Three different atoms in a one-dimensional trap

Atoms A, B and C of masses 4, 3 and 1 move on a continuous line, each in a harmonic trap with ħ = ω = 1. Pairs repel by gδ(x − x′), with g(AB) = 2, g(AC) = 1 and g(BC) = 10. E is the lowest level of even parity of the internal motion, without the centre of mass's ½.

Bounds are rounded outwards (lower ones down, upper ones up). Gaps come from the printed numbers.

In mass-scaled coordinates this is a plane oscillator, where a pair of reduced mass μ makes a δ line of strength γ = g√μ: 2√(12/7) = 2.6186 for AB, 1√(4/5) = 0.89443 for AC and 10√(3/4) = 8.6603 for BC. Each ordering fills a wedge of angle φ, with cos²φ = (12/7) × (4/5)/4² = 3/35 (72.976°) for BAC, cos²φ = (12/7) × (3/4)/3² = 1/7 (67.792°) for ABC and cos²φ = (4/5) × (3/4)/1² = 3/5 (39.232°) for ACB. Free levels are 1, 3, 3, 3, 5, 5, 5, 5, …, and hard cores on all three pairs give 1 + 180°/72.976° in BAC, so 1 ≤ E ≤ 3.467.

In the free state with (0, 0) quanta along and across AB, √π V = 2.6186 + 0.89443 + 8.6603 ≈ 12.173, so first order estimates 1 + 12.173/√π = 7.868, beyond even the hard-core value.

Weinstein weakens each line by letting it act on only n Hermite modes. With G their free resolvent, each negative eigenvalue of 1/γ + G(ε) is a level lifted above ε. Take ε = 2.28 and the mode exp(−x²/2), which leaves 1.78 for the motion across. On one line G = Γ(−0.64)/2Γ(−0.14) = 0.2452. Between lines √π G = Σⱼ C(2j, j) 4⁻ʲ cos²ʲφ/(2j + 1 − ε):
AB and AC: −1/1.28 + (3/70)/0.72 + (27/9800)/2.72 + 0.000197/4.72 + 1.48×10⁻⁵/6.72 + …, so the whole series gives G = −0.4066
AB and BC: −1/1.28 + (1/14)/0.72 + (3/392)/2.72 + (5/5488)/4.72 + 0.000114/6.72 + …, so G = −0.3831
AC and BC: −1/1.28 + (3/10)/0.72 + (27/200)/2.72 + (27/400)/4.72 + (567/16000)/6.72 + …, so G = −0.1643.
On AB, AC and BC, 1/γ + G = [[0.3819 + 0.2452, −0.4066, −0.3831], [−0.4066, 1.1180 + 0.2452, −0.1643], [−0.3831, −0.1643, 0.1155 + 0.2452]], with eigenvalues −0.015, 0.823 and 1.54. Of one free level under 2.28, none can stay, so E ≥ 2.28. At 2.33, [[0.675, −0.388, −0.362], [−0.388, 1.411, −0.130], [−0.362, −0.130, 0.409]] lifts zero of one, too few.

Rayleigh–Ritz with polynomials in each wedge's polar coordinates gives upper bounds. Gaps are relative to the shift from 1, about 1.68.
n | trial functions | lower | upper | gap | time
1 | 7 | 2.28 | 2.80 | 31% | 70 ms
2 | 19 | 2.646 | 2.681 | 2.1% | 80 ms
4 | 61 | 2.6740 | 2.6793 | 0.32% | 0.095 s
8 | 127 | 2.6780 | 2.6793 | 0.077% | 0.14 s
16 | 271 | 2.67891 | 2.67928 | 0.022% | 0.32 s
32 | 433 | 2.67916 | 2.67928 | 0.0071% | 0.80 s
So 2.67916 ≤ E ≤ 2.67928. Eight modes give 2.026 without AB (whose trial ⟨V⟩ is 0.226), 2.370 without AC (whose trial ⟨V⟩ is 0.191) and 1.993 without BC (whose trial ⟨V⟩ is 0.063).

The same methods enclose the other low levels of this symmetry.
level | free | bounds (lower at n = 8) | all cores hard
second | 3 | [3.401843, 3.401892] | 1 + 180°/67.792° ≈ 3.655 in ABC
third | 3 | [4.286933, 4.287025] | 3 + 180°/72.976° ≈ 5.467 in BAC
fourth | 3 | [4.5793, 4.5834] | 1 + 180°/39.232° ≈ 5.588 in ACB
fifth | 5 | [5.36605, 5.36618] | 3 + 180°/67.792° ≈ 5.655 in ABC
sixth | 5 | [5.523084, 5.523129] | 1 + 360°/72.976° ≈ 5.933 in BAC

Scaling all couplings:
g(AB), g(AC), g(BC) | lower at n = 16 | upper
0.2, 0.1, 1 | 1.525547 | 1.525587
1, 0.5, 5 | 2.32633 | 2.32668
4, 2, 20 | 2.98049 | 2.98075
20, 10, 100 | 3.355578 | 3.355636